A lower bound worked in full for H₂BF⁺, (3e, 3o)

The model geometry is planar C2v, with these bond lengths in Å: B–F 1.24; each B–H 1.29. Angle: H1–B–H2 90°. H is the Coulomb Hamiltonian of 3 electrons in the 3 natural orbitals of a ²B₂ CASSCF/def2-SVP solution, with 6 inner orbitals (5 a₁, 1 b₂) kept full.

Orbitals (C2v labels; main atomic weights; outer means beyond the valence shells):
1 (b₁): F 2pπ
2 (b₂): σ(B–H); H 1s 57%, B 2p 35%
3 (b₁): partly outer F p

With E_pq = Σ_σ a†_pσ a_qσ, and leaving out the constant energy of the nuclei and inner orbitals, H = Σ h_pq E_pq + ½ Σ (pq|rs)(E_pq E_rs − δ_qr E_ps). The integrals below, rounded to whole millihartrees (mEh), define this finite model, whose lower bounds say nothing about the continuum. Those not related to them by permutation symmetry are zero.
h₁₁ = −2124, h₂₂ = −1417, h₃₃ = −971, h₁₃ = 238
(11|11) = 820, (22|22) = 475, (33|33) = 608, (11|22) = 296, (11|33) = 671, (22|33) = 322
(12|12) = 3, (13|13) = 183, (23|23) = 5
(11|13) = −238, (13|22) = 8, (13|33) = −157

Enclose its lowest doublet energy E by a trial state and a certificate short enough to check.

Energy bounds are rounded outwards (lower ones down, upper ones up), and floors on eigenvalues and the certificate's constant are rounded down. Gaps come from the printed energies.

The determinant Φ with occupations |210⟩ has E₀ = 2h₁₁ + h₂₂ + (11|11) + 2(11|22) − (12|12) = −4256. These orthogonal functions have its spin:
E₃₁²Φ/2, with coupling to Φ (13|13) = 183, lies −2h₁₁ + 2h₃₃ − (11|11) + (33|33) − 2(11|22) + 2(22|33) + (12|12) − (23|23) = 2144 above it
On Φ and these, H − E₀ has the lower triangle [0; 183, 2144]. The coefficients 1, −0.08 give E ≤ −4256 − 15.5584/1.0064 ≤ −4271.45. Full CI, which is numerically exact, gives E ≤ −4271.508, so the correlation energy E₀ − E is 15.508 mEh.

On 3 electrons, H is a sum over pairs of K = (h + h′)/2 + v, where h and h′ act on the pair's two electrons and v is their repulsion. A doublet has on average 1.5 singlet and 1.5 triplet pairs. Each costs at least K's lowest eigenvalue for its spin (the D condition). The normalized pair 11 has 2×(−2124)/2 + 820 = −1304.0, and 12 has (−2124 − 1417)/2 + 296 ± 3. Here are K's blocks, as rounded lower triangles, each with a floor on its eigenvalues that was proved by exact elimination.
Singlet 11, 13, 22, 33: [−1304.0; −168.3, −693.5; 3.0, 0, −942.0; 183.0, −53.7, 5.0, −363.0] ≥ −1374.3
Singlet 12, 23: [−1471.5; 127.0, −867.0] ≥ −1497.1
Triplet 12, 23: [−1477.5; −127.0, −877.0] ≥ −1503.3
Triplet 13: −1059.5
So E ≥ −1.5×1497.1 − 1.5×1503.3 = −4500.6, a gap of 1477% of the correlation energy.

Holes give the Q condition. The full shell has the Fock elements F₁₁ = −2124 + 820 + 2×296 − 3 + 2×671 − 183 = 444, F₂₂ = −1417 + 475 + 2×296 − 3 + 2×322 − 5 = 286, F₃₃ = −971 + 608 + 2×671 − 183 + 2×322 − 5 = 1435 and F₁₃ = −141, and the energy tr(h + F) = −2347. Its 3 holes have −F for h and the same repulsion, and form 1.5 singlet and 1.5 triplet pairs.
Singlet 11, 13, 22, 33: [376.0; −236.9, −85.5; 3.0, 0, 189.0; 183.0, −122.3, 5.0, −827.0] ≥ −864.5
Singlet 12, 23: [−66.0; 78.5, −533.5] ≥ −546.4
Triplet 12, 23: [−72.0; −78.5, −543.5] ≥ −556.3
Triplet 13: −451.5
So E ≥ −2347 − 1.5×864.5 − 1.5×556.3 = −4478.2, a gap of 1333%.

Subtracting squares first does better. Let γ_pq = ⟨E_pq⟩ and Γ_pq,rs = Σ_στ ⟨a†_pσ a†_qτ a_sτ a_rσ⟩ = Γ_qp,sr = Γ_rs,pq in a real state, so that ⟨H⟩ = Σ h_pq γ_pq + ½ Σ (pr|qs) Γ_pq,rs. ‖B‖² is ⟨B†B⟩ summed over any spin components, P†_pq = a†_p↑a†_q↓ + a†_q↑a†_p↓ (one term if p = q), and σ_pq = a†_p σ a_q with Pauli's matrices.
s₁ = ‖P†₁₁ − 0.52P†₁₃ + 0.09P†₃₃‖² = 1.5489 − 1.2704γ₁₁ − 0.2785γ₃₃ + 1.1336γ₁₃ + 0.5Γ₁₁,₁₁ + 0.2704Γ₁₃,₁₃ + 0.2704Γ₁₃,₃₁ + 0.00405Γ₃₃,₃₃ − 1.04Γ₁₁,₁₃ + 0.09Γ₁₁,₃₃ − 0.0936Γ₁₃,₃₃
s₂ = ‖σ₁₃ − 0.08σ₃₁‖² = 0.0192γ₁₁ + 3γ₃₃ − 2.0128Γ₁₃,₁₃ − 1.0064Γ₁₃,₃₁ + 0.48Γ₁₁,₃₃

In ⟨H⟩ − 445.7s₁ − 251.8s₂, these coefficients change:
constant: −1.5489×445.7 ≥ −690.35
γ₁₁: −2124 + 1.2704×445.7 − 0.0192×251.8 ≈ −1562.62
γ₃₃: −971 + 0.2785×445.7 − 3×251.8 ≈ −1602.27
γ₁₃: 476 − 1.1336×445.7 ≈ −29.25
Γ₁₁,₁₁: 410 − 0.5×445.7 = 187.15
Γ₁₃,₁₃: 671 − 0.2704×445.7 + 2.0128×251.8 ≈ 1057.31
Γ₁₃,₃₁: 183 − 0.2704×445.7 + 1.0064×251.8 ≈ 315.89
Γ₃₃,₃₃: 304 − 0.00405×445.7 ≈ 302.19
Γ₁₁,₁₃: −476 + 1.04×445.7 ≈ −12.47
Γ₁₁,₃₃: 183 − 0.09×445.7 − 0.48×251.8 ≈ 22.02
Γ₁₃,₃₃: −314 + 0.0936×445.7 ≈ −272.28
Sharing each, unrounded, among its equal moments gives new integrals, and a new K.
Singlet 11, 13, 22, 33: [−1188.32; −19.16, −209.24; 3.00, 0, −942.00; 22.02, −202.87, 5.00, −997.88] ≥ −1190.88
Singlet 12, 23: [−1190.81; 0.69, −1182.64] ≥ −1190.87
Triplet 12, 23: [−1196.81; −0.69, −1192.64] ≥ −1196.93
Triplet 13: at least −841.04
So E ≥ −690.35 − 1.5×1190.88 − 1.5×1196.93 ≥ −4272.07, a gap of 3.6%, and with the short trial state −4272.07 ≤ E ≤ −4271.45.

What each square buys, with the weights optimized afresh each time:
square | E ≥ with those up to it | E ≥ with all but it
s₁ | −4282.8 | −4501
s₂ | −4272.1 | −4282.8

A semidefinite program over all squares of aa, a†a† and a†a (DQG) certifies −4271.510 (within 0.002 mEh).